Magnetization steps of spins 1/2 on an 11-site fragment of the square lattice

All 11 sites have spin s = 1/2. H = Σ J Sᵢ·Sⱼ over 12 bonds:
J = 1 on 1–2, 1–4, 2–5, 3–4, 3–6, 4–5, 6–9, 7–8, 7–10, 8–9, 8–11, 10–11
Bound the lowest energy E(S) of each total spin. With M the total Sᶻ, which M are provably the ground state's in H − hM?

Bounds on E(S) are rounded outwards (lower ones down, upper ones up), and the largest ε is rounded up. Gaps, steps and percentages come from the printed numbers.

The polarized state has E(11/2) = 12×0.25 = 3. A magnon Σ uᵢS⁻ᵢ lowers this by ε if εuᵢ = Σⱼ J sⱼ(uᵢ − uⱼ). Here Σⱼ J sⱼ is 1 on {1,2,3,5,6,7,9,10,11} and 1.5 on {4,8}, which leads to ε(ε − 1)²(ε² − 2ε + 1/2)(ε² − (7/2)ε + 11/4)(ε⁴ − (9/2)ε³ + (25/4)ε² − (11/4)ε + 1/8) = 0. The largest ε is the top root of ε² − (7/2)ε + 11/4, just under 2.3091. Magnons are bosons whose hard cores and SᶻSᶻ repulsion (J > 0) only raise the energy, so E(11/2 − k) ≥ 3 − 2.3091k, and ε is the saturation field.

For S = 7/2, split H − 2.4M into solvable pieces, whose minima add up to a lower bound. S(A) sums the spins on the sites A, and a ⊗ b → c gives the sizes of two spins and of their sum. M′ is a piece's own M:
  0.8 S₁·S₂ − 0.8M′ is least at 1/2 ⊗ 1/2 → 0: 0.8×(−0.75) − 0.8×0 = −0.6; likewise S₂·S₅, S₇·S₁₀ and S₁₀·S₁₁
  0.2 S₃·S₄ − 0.2M′ is least at 1/2 ⊗ 1/2 → 0: 0.2×(−0.75) − 0.2×0 = −0.15; likewise S₈·S₉
  S₃·S₆ − M′ is least at 1/2 ⊗ 1/2 → 0: −0.75 − 1×0 = −0.75; likewise S₆·S₉
  0.4 S₄·S(1,3) − 0.6M′ is least at 1/2 ⊗ 1 → 1/2: 0.4×(−1) − 0.6×(1/2) = −0.7; likewise S₄·S(3,5), S₈·S(7,9) and S₈·S(9,11)
  0.4 S₄·S(1,5) − 0.6M′ is least at 1/2 ⊗ 1 → 1/2: 0.4×(−1) − 0.6×(1/2) = −0.7; likewise S₈·S(7,11)
  0.2 S(1,5)·S(2,4) − 0.4M′ is least at 1 ⊗ 1 → 1: 0.2×(−1) − 0.4×1 = −0.6; likewise S(7,11)·S(8,10)
Bonds in several pieces get their full J: 0.8 + 0.2 = 1 on 1–2; 2×0.4 + 0.2 = 1 on 1–4, 3–4 (and bonds equivalent by symmetry). The pieces' fields total 0.8 + 2×0.6 + 0.4 = 2.4 on 1, 5, 7, 11; 2×0.8 + 0.4 = 2 on 2, 10; 1 + 2×0.6 + 0.2 = 2.4 on 3, 9; 3×0.6 + 0.4 + 0.2 = 2.4 on 4, 8; 2×1 = 2 on 6. The field missing on single spins costs at most 3×0.4×(1/2) = 0.6. The sum is −4×0.6 − 2×0.15 − 2×0.75 − 4×0.7 − 2×0.7 − 2×0.6 − 0.6 = −10.2, so at M = S, E(S) ≥ −10.2 + 2.4S.

A moment bound minimizes ⟨H⟩ requiring only ⟨O†O⟩ ≥ 0 for spin polynomials O of a given degree (at degree 3, scalars and vectors on connected sites), and that S² acts as S(S+1) in the moments used. From degree 2 it also uses two facts about a sector's lowest state: ⟨[H, Sᵢ·Sⱼ×Sₖ]⟩ = 0, and ⟨[O, [H, O]]⟩ ≥ 0 for O = Σ c Sᵢ·Sⱼ. At S = 7/2 the sizes are 21 (<0.1 s), 277 (0.3 s) and 423 (0.4 s) moments. Certified bounds on E(S), with the pieces retuned for each S:
S | multiplets | magnons ≥ | pieces ≥ | degree 1 ≥ | degree 2 ≥ | degree 3 ≥ | trial ≤
9/2 | 10 | 0.690 | 0.600 | −4.370 | 0.690 | 0.690 | 0.691
7/2 | 44 | −1.619 | −1.800 | −6.118 | −1.590 | −1.577 | −1.574
5/2 | 110 | −3.928 | −3.875 | −7.468 | −3.205 | −3.139 | −3.108
3/2 | 165 | −6.237 | −5.125 | −8.427 | −4.470 | −4.362 | −4.334
1/2 | 132 | −8.546 | −5.500 | −9.001 | −5.281 | −5.280 | −5.279

Relative to the spectrum's width, about 3 + 5.279 = 8.279, the worst gaps to the trial energies are 39% for magnons (at S = 1/2), 9.6% for pieces (at S = 3/2), 61% for degree 1 (at S = 9/2), 1.6% for degree 2 (at S = 3/2) and 0.37% for degree 3 (at S = 5/2).

M = S is lowest wherever its trial energy − hS is below the lower bound − hS′ of every other spin S′. That proves these steps below saturation:
  M = 1/2 between h = 0 and −4.362 + 5.279 = 0.917
  M = 3/2 between h = −4.334 + 5.28 = 0.946 and −3.139 + 4.334 = 1.195
  M = 5/2 between h = −3.108 + 4.362 = 1.254 and −1.577 + 3.108 = 1.531
  M = 7/2 between h = −1.574 + 3.139 = 1.565 and 0.69 + 1.574 = 2.264
  M = 9/2 between h = 0.691 + 1.577 = 2.268 and 3 − 0.691 = 2.309
The widest of these, at 1/11 of the full M, spans 40% of the saturation field. The graph is bipartite, so Lieb–Mattis gives S = 1/2 at h = 0 without any numerics.